Temple and Schur bounds for Cu₅ as a 5-site fragment of the triangular lattice

All 5 sites are Cu²⁺ (s = 1/2). H = Σ J Sᵢ·Sⱼ over 5 bonds (model values, cm⁻¹):
J = 40 on 4–5
J = 35 on 2–3
J = 30 on 1–3, 1–4
J = −20 on 3–4
Bound E(S), the lowest energy of total spin S, and find the ground state's spin.

Bounds are rounded outwards (lower ones down, upper ones up), and the squared elements w and the terms of Schur's sum are rounded up. Errors and differences come from the printed numbers.

With S(…) summing spins, H is H₀ = 30 S(1,2)·S₃ + 40 S₄·S₅ plus V = 30 S₁·S₄ + 5 S₂·S₃ − 20 S₃·S₄. If S(1,2), S(1,2,3) and S(4,5) have spins a, b and c, H₀ has Kambe's levels ε = −15 a(a+1) + 15 b(b+1) + 20 c(c+1) − 41.25. Piece by piece,
  30 S₁·S₄ ≥ −30×(1/2)×(1/2 + 1) = −22.5
  5 S₂·S₃ ≥ −5×(1/2)×(1/2 + 1) = −3.75
  −20 S₃·S₄ ≥ −20×(1/2)×(1/2) = −5
So V ≥ −22.5 − 3.75 − 5 = −31.25.

By Weyl, a sector's nth level is at least its nth ε − 31.25; ρ is this bound for n = 2. Its first Kambe state has ⟨H⟩ = η ≥ E, where each bond of V adds J × projection factors × the dot product of the groups it joins. V's squared elements w to other states follow from 6j symbols, and only nonzero ones are listed. Temple gives E ≥ η − Σw/(ρ − η) if η < ρ. The Schur complement gives E ≥ L if L < ρ and Σ w/(ε − 31.25 − L) ≤ η − L.

S = 1/2, 5 multiplets: (a, b, c) = (1, 1/2, 0) at ε = −60, (0, 1/2, 0) at −30, (1, 1/2, 1) at −20, (0, 1/2, 1) at 10, …
  η = −60 + 0 + 5×(1/2)×(−1) + 0 = −62.5, and ρ = −61.25.
  To (0, 1/2, 0) at −30: w = 5²×3/16 = 4.6875
  To (1, 1/2, 1) at −20: w = (2×30 + 20)²×1/48 < 133.34
  To (0, 1/2, 1) at 10: w = 30²×1/16 = 56.25
  To (1, 3/2, 1) at 25: w = (30 + 2×20)²×1/24 < 204.17
  Temple: E ≥ −62.5 − 398.4475/1.25 ≥ −381.26, worse than Weyl's −91.25.
  Schur: L = −73.13 works, as 4.6875/11.88 + 133.34/21.88 + 56.25/51.88 + 204.17/66.88 ≤ 0.3946 + 6.0942 + 1.0843 + 3.0528 = 10.6259 ≤ 10.63.

S = 3/2, 4 multiplets: (a, b, c) = (1, 1/2, 1) at ε = −20, (1, 3/2, 0) at −15, (0, 1/2, 1) at 10, (1, 3/2, 1) at 25.
  η = −20 + 30×(2/3)×(1/2)×(1/2) + 5×(1/2)×(−1) − 20×(−1/3)×(1/2)×(1/2) = −95/6, between −15.8334 and −15.8333, and ρ = −46.25.
  To (1, 3/2, 0) at −15: w = (30 + 2×20)²×1/48 < 102.09
  To (0, 1/2, 1) at 10: w = (30 − 3×5)²×1/48 = 4.6875
  To (1, 3/2, 1) at 25: w = (30 + 2×20)²×5/144 < 170.14
  Temple fails, as η ≥ ρ.
  Schur: L = −49.68 works, as 102.09/3.43 + 4.6875/28.43 + 170.14/43.43 ≤ 29.7639 + 0.1649 + 3.9176 = 33.8464 ≤ 33.8466.

Diagonalization certifies −69.627 ≤ E(1/2) ≤ −69.626. Errors from that upper end, relative to η − E ≈ −62.5 + 69.626 = 7.126, with Schur and Ritz keeping the lowest Kambe states exactly:
  Weyl: ≥ −91.25 (303%)
  Temple: ≥ −381.26 (4373%)
  1 state: ≥ −73.13 (49%), ≤ −62.5 (100%)
  2 states: ≥ −72.98 (47%), ≤ −62.64 (98.0%)
  3 states: ≥ −70.90 (18%), ≤ −67.40 (31%)
  4 states: ≥ −70.19 (7.9%), ≤ −68.52 (16%)

For other spins Weyl gives E(5/2) ≥ −6.25 from (1, 3/2, 1). So S = 1/2 is lowest, by between −49.68 + 69.626 = 19.946 and −15.8333 + 69.627 = 53.7937 cm⁻¹.